A particle in a floor plan of eleven rectangles

· A B · ·
· · C D E
F G H · ·
I · J · ·
K · · · ·

The columns are 2, 1, 3, 2 and 2 wide, and the rows, from the top, 2, 1, 4, 2 and 2 high. Bound the lowest eigenvalue λ of the continuum −∇² in the lettered region, with ψ = 0 on its walls. How is the kinetic energy shared between the directions?

Bounds, including the ranges in percent, are rounded outwards (lower ones down, upper ones up). Gaps and those ranges come from the printed bounds.

Enlarging the region lowers λ, so the enclosing 10×11 box gives λ ≥ π²(1/100 + 1/121) ≥ 0.1802. Rounding it into a disc of the same area 53 also lowers it (Faber–Krahn), so λ ≥ 2.4048²π/53 ≥ 0.3427. Along a wall-to-wall chord of length ℓ, the kinetic energy is at least π²/ℓ² per unit probability. Summed over the axis-parallel chords through a point, 1/ℓ² is 1/81 + 1/49 = 130/3969 in C; 1/81 + 1/36 = 13/324 in H; 1/64 + 1/36 = 25/576 in F; 1/81 + 1/16 = 97/1296 in B; 1/36 + 1/16 = 13/144 in G; 1/81 + 1/9 = 10/81 in J; and no less in A, D, E, I and K. So λ ≥ 130π²/3969 ≥ 0.3232.

The inscribed 6×4 rectangle FGH gives λ ≤ 13π²/144 ≤ 0.8911. A better trial state mixes the normalized ground states of two rectangles, each extended by zero: u₁ on FGH (6×4, level 0.8911) and u₂ on BCHJ (3×9, level 1.219). Where they overlap, (∫uᵢuⱼ, ∫∇uᵢ·∇uⱼ) is (0.478, 0.190) for u₁u₂. These are rounded to the safe side, and ψ = 2u₁ + u₂ has ∫ψ² ≥ 6.912 and ∫|∇ψ|² ≤ 5.5434, so λ ≤ 0.8020.

Hersch's method gives each shared edge its own number p, and adds p∫ψ² over that edge to the energy on one side and −p∫ψ² on the other, which changes nothing in total. Each rectangle then separates into intervals with these Robin coefficients at their ends (∞ at walls), and λ is at least the lowest rectangle's level. The table gives each interval's two coefficients and its ground state, with rounded constants and coordinates measured within the rectangle, and adds up the exact levels, each rounded down.

rectangle | x ends: ground state | y ends: ground state | level ≥
A | (∞, −1.54): sinh(1.34x) | (∞, ∞): sin(πy/2) | −1.806 + 2.467 = 0.661
B | (1.54, ∞): sin(0.875(3−x)) | (−0.58, ∞): sinh(0.352(2−y)) | 0.765 − 0.124 = 0.641
C | (∞, 3.03): sin(0.946x) | (−0.53, 0.58): sinh(0.503(1−y) + 1.3) | 0.895 − 0.254 = 0.641
D | (−3.03, 3.03): exp(−3.03x) | (∞, ∞): sin(πy) | −9.181 + 9.869 = 0.688
E | (−3.03, ∞): sinh(3.03(2−x)) | (∞, ∞): sin(πy) | −9.181 + 9.869 = 0.688
F | (∞, −0.36): sin(0.446x) | (1.35, ∞): sin(0.670(4−y)) | 0.198 + 0.449 = 0.647
G | (0.36, −0.25): sin(0.139x + 0.37) | (∞, ∞): sin(πy/4) | 0.019 + 0.616 = 0.635
H | (0.25, ∞): sin(0.647(3−x)) | (0.77, 0.53): sin(0.468y + 0.55) | 0.418 + 0.219 = 0.637
I | (∞, ∞): sin(πx/2) | (1.36, −1.35): sinh(1.35y + 2.8) | 2.467 − 1.823 = 0.644
J | (∞, ∞): sin(πx/3) | (∞, −0.77): sinh(0.672y) | 1.096 − 0.452 = 0.644
K | (∞, ∞): sin(πx/2) | (∞, −1.36): sinh(1.35y) | 2.467 − 1.817 = 0.650

Hence λ ≥ 0.635, set by G. Subdividing tightens this. Each row below uses the optimal p on its grid for the lower bound, and Rayleigh–Ritz with piecewise biquadratic functions for the upper one. Graded parts grow as 1:3:5:… from both ends.

parts per side | numbers p | functions | lower | upper | gap/upper | time
1 | 10 | 21 | 0.638 | 0.728 | 12% | 7 ms
2 equal | 64 | 129 | 0.655 | 0.716 | 8.5% | 10 ms
4 equal | 304 | 609 | 0.679 | 0.709 | 4.2% | 30 ms
8 equal | 1312 | 2625 | 0.692 | 0.707 | 2.1% | 0.1 s
8 graded | 1312 | 2625 | 0.6991 | 0.7052 | 0.87% | 0.1 s
16 graded | 5440 | 10881 | 0.7031 | 0.7049 | 0.26% | 0.6 s

The certificate's 0.635 closes 81% of the gap between Faber–Krahn's 0.3427 and the upper bound 0.7049.

Let T be the ground state's kinetic energy along the x axis. Multiplying that term by t is the same as dividing lengths along the axis by √t, and the new level is at most 0.7049 + (t − 1)T.

t | lower | upper | hence
0.25 | 0.3334 | 0.3347 | T ≤ 0.496
0.64 | 0.5543 | 0.5569 | T ≤ 0.419
0.81 | 0.6279 | 0.6308 | T ≤ 0.406
1.21 | 0.7774 | 0.7805 | T ≥ 0.345
1.44 | 0.8551 | 0.8583 | T ≥ 0.341
4 | 1.6191 | 1.6221 | T ≥ 0.304

With 0.7031 ≤ λ ≤ 0.7049, T is 48% to 58% of λ along x (the best trial state has 53.0%).